An entropy bound for a polygonal well

(a) A particle in the plane has H = −∇² + N (ħ²/2m = 1), where N = max[2y, y − 3x, −x − 2y, x − 3y, 2x − 2y, 2x − y]. Enclose its lowest energy E₀.
(b) As in (a), with N = max[x − 3y, 6x − y, 2y, y − 3x, −x − 2y].

Bounds are rounded outwards (lower ones down, upper ones up). Percentage gaps come from the rounded numbers as printed.

(a) Cut the polygon N ≤ 1 into triangles from the origin. The polygon's sides are
  2y = 1 from (3/4, 1/2) to (−1/6, 1/2): area 11/48, |∇N|² = 4
  y − 3x = 1 from (−1/6, 1/2) to (−3/7, −2/7): area 11/84, |∇N|² = 10
  −x − 2y = 1 from (−3/7, −2/7) to (−1/5, −2/5): area 2/35, |∇N|² = 5
  x − 3y = 1 from (−1/5, −2/5) to (1/4, −1/4): area 3/40, |∇N|² = 10
  2x − 2y = 1 from (1/4, −1/4) to (1/2, 0): area 1/16, |∇N|² = 8
  2x − y = 1 from (1/2, 0) to (3/4, 1/2): area 1/8, |∇N|² = 5
So its area is A = 11/48 + 11/84 + 2/35 + 3/40 + 1/16 + 1/8 = 571/840, and |∇N|² has the mean μ = (11/12 + 55/42 + 2/7 + 3/4 + 1/2 + 5/8)/(571/840) = 3685/571.

The logarithmic Sobolev inequality and Gibbs's principle give βE₀ ≥ 2 + ln(πβ/Z) for every β > 0, where Z = ∫exp(−βN) = 2A/β². The best β makes the right side 3. The logarithmic Sobolev bound is E₀ ≥ 3(π/(2eA))^(1/3) = 3(420π/(571e))^(1/3) > 2.84.

The state exp(−aN²/2) has the energy μa + √(π/(4a)). The best width of the trial state gives E₀ ≤ 3(πμ/16)^(1/3) = 3(3685π/9136)^(1/3) < 3.25.

So 2.84 ≤ E₀ ≤ 3.25, a gap of 13% of the upper bound. A grid gives about 2.98 (uncertified).

(b) The polygon's sides are
  x − 3y = 1 from (−1/5, −2/5) to (2/17, −5/17): area 9/170, |∇N|² = 10
  6x − y = 1 from (2/17, −5/17) to (1/4, 1/2): area 9/136, |∇N|² = 37
  2y = 1 from (1/4, 1/2) to (−1/6, 1/2): area 5/48, |∇N|² = 4
  y − 3x = 1 from (−1/6, 1/2) to (−3/7, −2/7): area 11/84, |∇N|² = 10
  −x − 2y = 1 from (−3/7, −2/7) to (−1/5, −2/5): area 2/35, |∇N|² = 5
So its area is A = 9/170 + 9/136 + 5/48 + 11/84 + 2/35 = 11749/28560, and |∇N|² has the mean μ = (9/17 + 333/136 + 5/12 + 55/42 + 2/7)/(11749/28560) = 142510/11749.

The logarithmic Sobolev bound is E₀ ≥ 3(π/(2eA))^(1/3) = 3(14280π/(11749e))^(1/3) > 3.35.

The best width of the trial state gives E₀ ≤ 3(πμ/16)^(1/3) = 3(71255π/93992)^(1/3) < 4.01.

So 3.35 ≤ E₀ ≤ 4.01, a gap of 16% of the upper bound. A grid gives about 3.58 (uncertified).